Frustrated O(3) quantum rotors on the kagome lattice

Each site of the infinite kagome lattice (corner-sharing triangles) has a unit vector n with 3 components, whose squared angular momentum L² has levels l(l + 1). A site has 4 neighbours.
H = ½ Σ L_i² + (3/2) Σ_⟨ij⟩ n_i·n_j.
Bound the ground-state energy per site, e.

Bounds are rounded outwards (lower ones down, upper ones up). Gaps come from the printed bounds.

Write the coupling as −3n·γn, where the matrix γ has −1/4 on bonds. Since (Σ n)² ≥ 0 on each triangle, −1 ≤ γ ≤ 1/2, and dropping L² gives e ≥ −3/2. Next give each bond the share |γ_ij| of its ends' kinetic energy. Its ground state is rotation invariant, and there it is |γ_ij| times the pendulum L² − 6 cos θ, with cos θ = −n_i·n_j, which is tridiagonal on the zonal harmonics C_l, since cos θ C_l = ((l + 1)C_(l+1) + l C_(l−1))/(2l + 1). Its off-diagonal entries are negative, so putting any positive numbers in place of the C_l bounds it by the least ratio of a row's value to its C_l. Successive ratios C_l/C_(l−1) = 0.51, 0.285, 0.177, 0.136, 1, 1, … give at least −3.062. The shares add up to ½ per site, so e ≥ −1.531.

Completing a square gives L_i² ≥ div F_i − F_i² for any tangent field F_i. For a matrix B = b(γ), let F_i be the part of (Bn)_i tangent to the sphere, and s = n_i·(Bn)_i. Then L_i² ≥ 2(B_ii − s) + s² − (Bn)_i², and s² − 2s ≥ −1. What is left of H is a quadratic form in unit vectors, which its extreme eigenvalue bounds, so
e ≥ tr b − 1/2 − ½ max(b² + 6γ),
with the trace taken per site and the maximum over −1 ≤ γ ≤ 1/2. Closed walks give tr γ² = 4/4² = 1/4, tr γ³ = −4/4³ = −1/16, tr γ⁴ = 28/4⁴, tr γ⁵ = −60/4⁵ and tr γ⁶ = 264/4⁶, while tr γ = 0.
b = 1.53 − 1.56γ has tr b = 1.53 and b² + 6γ = 2.3409 + 1.2264γ + 2.4336γ² ≤ 3.563, so e ≥ −0.752.
b = 1.75 − 1.91γ − 0.72γ² has tr b = 1.57 and b² + 6γ = 3.0625 − 0.685γ + 1.1281γ² + 2.7504γ³ + 0.5184γ⁴ ≤ 3.379, so e ≥ −0.620.
b = 1.8 − 1.81γ − 1.07γ² − 0.51γ³ has tr b ≈ 1.56438 and b² + 6γ = 3.24 − 0.516γ − 0.5759γ² + 2.0374γ³ + 2.9911γ⁴ + 1.0914γ⁵ + 0.2601γ⁶ ≤ 3.318, so e ≥ −0.595.
The spherical model's b = √(3.28 − 6γ) has tr b ≥ 1.5664 by Gauss quadrature, so e ≥ −0.574.

From above, independent rotors with |ψ|² = exp(κ cos θ), about axes that sum to zero on each triangle, have ⟨cos θ⟩ = m(κ) = coth κ − 1/κ and energy ¼κm − (3/2)m². At κ = 2.6, m = 0.6265 and e ≤ −0.181. Let |ψ|² be the distribution of the directions of Gaussian vectors, each component with covariance R = (3 + 0.63 − 6γ)^(−1/2). Their correlation ρ ≤ −0.2286 across bonds gives ⟨n_i·n_j⟩ = (8/(3π))ρ ₂F₁(½, ½; 5/2; ρ²) ≤ −0.1950. The kinetic energy is ⅛ of the Fisher information under rotations, which forgetting the lengths can't raise. So it is at most ¾(R_ii (R⁻¹)_ii − 1) ≤ 0.2287, and e ≤ 0.2287 − 3 × 0.1950 ≤ −0.356.

The table collects the lower bounds, by the degree of b. Gaps to −0.356 are relative to the best trial state's |e|, 0.356.
method | e ≥ | gap | seconds
single bonds | −1.531 | 330% | –
degree 1 | −0.752 | 111% | 0.01
degree 2 | −0.620 | 74% | 0.01
degree 3 | −0.595 | 67% | 0.01
degree 5 | −0.577 | 62% | 0.03
degree 8 | −0.575 | 62% | 0.09
square root | −0.574 | 61% | 0.1
So −0.574 ≤ e ≤ −0.356. Second-order perturbation theory gives −(2 × 9/4)/6 ≈ −0.750, below the proved floor.

With the coupling scaled, and the better lower bound's gap relative to the size of the upper bound:
factor | e ≥ (bonds) | e ≥ (square root) | e ≤ | state | gap
1/8 | −0.0455 | −0.0160 | −0.0079 | Gaussian | 103%
1/4 | −0.1681 | −0.0578 | −0.0302 | Gaussian | 91%
1/2 | −0.548 | −0.193 | −0.108 | Gaussian | 79%
2 | −3.82 | −1.54 | −1.04 | Gaussian | 48%
4 | −8.80 | −3.76 | −2.92 | product | 29%
16 | −41.36 | −19.10 | −17.44 | product | 9.5%